14 strictly correlated electrons in a Gaussian cloud

In continuous three-dimensional space, 14 electrons have a density ρ ∝ exp(−r²). Pairs at distance d repel with w = exp(−d/5)/d. V is the least mean repulsion of any plan, a joint distribution of the 14 positions with density ρ.

Bounds on V are rounded outwards (lower ones down, upper ones up), and percentages come from the printed numbers unless stated otherwise.

A first bound uses only ∫r²ρ = 14·1.5 = 21. As Σ_{i<j} d² = 14Σ|r_i|² − |Σr_i|², the mean d² of the 91 pairs is at most (2/13)·21 ≈ 3.23, and since w is falling and convex in d², V is at least 91 times w at that d²: V ≥ 35.3.

Upper bounds. The mean number N(r) within r is 1, 2, … at r = 0.477, 0.620, 0.729, 0.825, 0.915, 1.00, 1.09, 1.18, 1.27, 1.38, 1.50, 1.65, 1.87. Cut ρ into 2800 thin shells of equal weight, deal them into 200 equally likely configurations, optimize each one's angles and rotate it at random. Placing electrons at N(r) = t, 1 + t, 2 + t, … for 0 < t < 1 gives V ≤ 45.700, the zigzag t, 2 − t, 2 + t, 4 − t, 4 + t, … gives 45.618, and annealing the deal gives 45.594 (36 s).

Lower bounds. Suppose w ≥ g = u(r) + u(r′) + Σ_{l≤L} K_l(r, r′) P_l(cos θ) at all radii and mutual angles θ, where each kernel K_l is positive semidefinite. Summed over all pairs and self-pairs, its term is a sum of squared multipole moments, which average at least those of ρ (zero for l > 0). So V ≥ 13∫ρu + ½∬ρρK₀ − ½Σ∫ρK_l(r, r). A semidefinite program finds g in 20 radial splines, and interval arithmetic checks it everywhere, lowering it slightly where needed. Gaps to the best plan are relative to its repulsion:
L | unknowns | V ≥ | gap | time | g at r = r′ = 1.1
0 | 210 | 29.484 | 35% | 6 s | 0.293
1 | 420 | 42.018 | 7.8% | 13 s | 0.469 + 0.269 cos θ
2 | 630 | 44.520 | 2.4% | 9 s | 0.526 + 0.354 cos θ + 0.120 P₂
3 | 840 | 45.444 | 0.33% | 9 s | 0.565 + 0.427 cos θ + 0.204 P₂ + 0.071 P₃
4 | 1050 | 45.527 | 0.15% | 11 s | 0.579 + 0.452 cos θ + 0.239 P₂ + 0.097 P₃ + 0.024 P₄
6 | 1470 | no gain | 0.15% | 20 s | 0.579 + 0.453 cos θ + 0.240 P₂ + 0.098 P₃ + 0.024 P₄
Terms of g under 0.0005 in size are left out.

So 45.527 ≤ V ≤ 45.594. What follows is uncertified. In the best plan, multipole fluctuations account for 5% of the unrounded gap (l = 0), 8% (l = 1), 6% (l = 2), 5% (l = 3) and 11% (l = 4). The rest is any other l, w − g on the plan's pairs, and discretization.

The bound's derivative approximates the Kantorovich potential v = δV/δρ; a trap −v would balance the repulsion. The last three columns are averages over the best plan, for an electron at r and for the count within r:
r | N(r) | ρ | v − v(2.3) | outward force | distance to nearest neighbour | count's variance
0.27 | 0.20 | 2.3 | 7.06 | 2.2 | 0.82 | 0.2
0.4 | 0.61 | 2.1 | 6.71 | 3.2 | 0.81 | 0.2
0.62 | 2.00 | 1.7 | 5.90 | 4.2 | 0.86 | 0.6
0.77 | 3.41 | 1.4 | 5.25 | 4.5 | 0.90 | 0.9
0.9 | 4.83 | 1.1 | 4.65 | 4.6 | 0.93 | 1.4
1 | 5.99 | 0.92 | 4.19 | 4.6 | 0.96 | 0.6
1.2 | 8.25 | 0.60 | 3.31 | 4.3 | 1.0 | 1.8
1.3 | 9.29 | 0.46 | 2.89 | 4.1 | 1.0 | 0.9
1.4 | 10.22 | 0.35 | 2.50 | 3.8 | 1.1 | 0.3
1.6 | 11.71 | 0.19 | 1.79 | 3.3 | 1.2 | 0.9
2 | 13.36 | 0.046 | 0.651 | 2.4 | 1.4 | 0.5
2.3 | 13.80 | 0.013 | 0 | 1.9 | 1.7 | 0.2

How closely the rounded series for g follow w at r = r′ = 1.1:
θ | w | L = 1 | L = 2 | L = 4 | L = 6
15° | 3.288 | 0.729 | 0.976 | 1.325 | 1.328
30° | 1.567 | 0.702 | 0.908 | 1.152 | 1.154
45° | 1.004 | 0.659 | 0.806 | 0.931 | 0.932
60° | 0.730 | 0.604 | 0.688 | 0.726 | 0.726
75° | 0.571 | 0.539 | 0.570 | 0.570 | 0.570
90° | 0.471 | 0.469 | 0.466 | 0.469 | 0.468
105° | 0.404 | 0.399 | 0.386 | 0.403 | 0.403
120° | 0.359 | 0.335 | 0.334 | 0.359 | 0.358
150° | 0.308 | 0.236 | 0.294 | 0.306 | 0.305
180° | 0.293 | 0.200 | 0.292 | 0.293 | 0.292

Each program's dual is a relaxed pair distribution. In any plan 14 + 2⟨Σ_{i<j} P_l(cos θ)⟩ is a mean square, but these distributions need to keep it nonnegative only for l ≤ L:
l | L = 1 | L = 2 | L = 4 | L = 6 | plan
1 | 0.3 | 0.02 | 0.1 | 0.1 | 0.1
2 | −73 | 1.6 | 0.5 | 0.6 | 0.6
3 | 33 | −65 | 4 | 4 | 4
4 | 74 | 80 | 2.4 | 2.3 | 3
5 | −8 | 3.0 | 11 | 14 | 18
6 | −29 | 52 | 48 | 49 | 35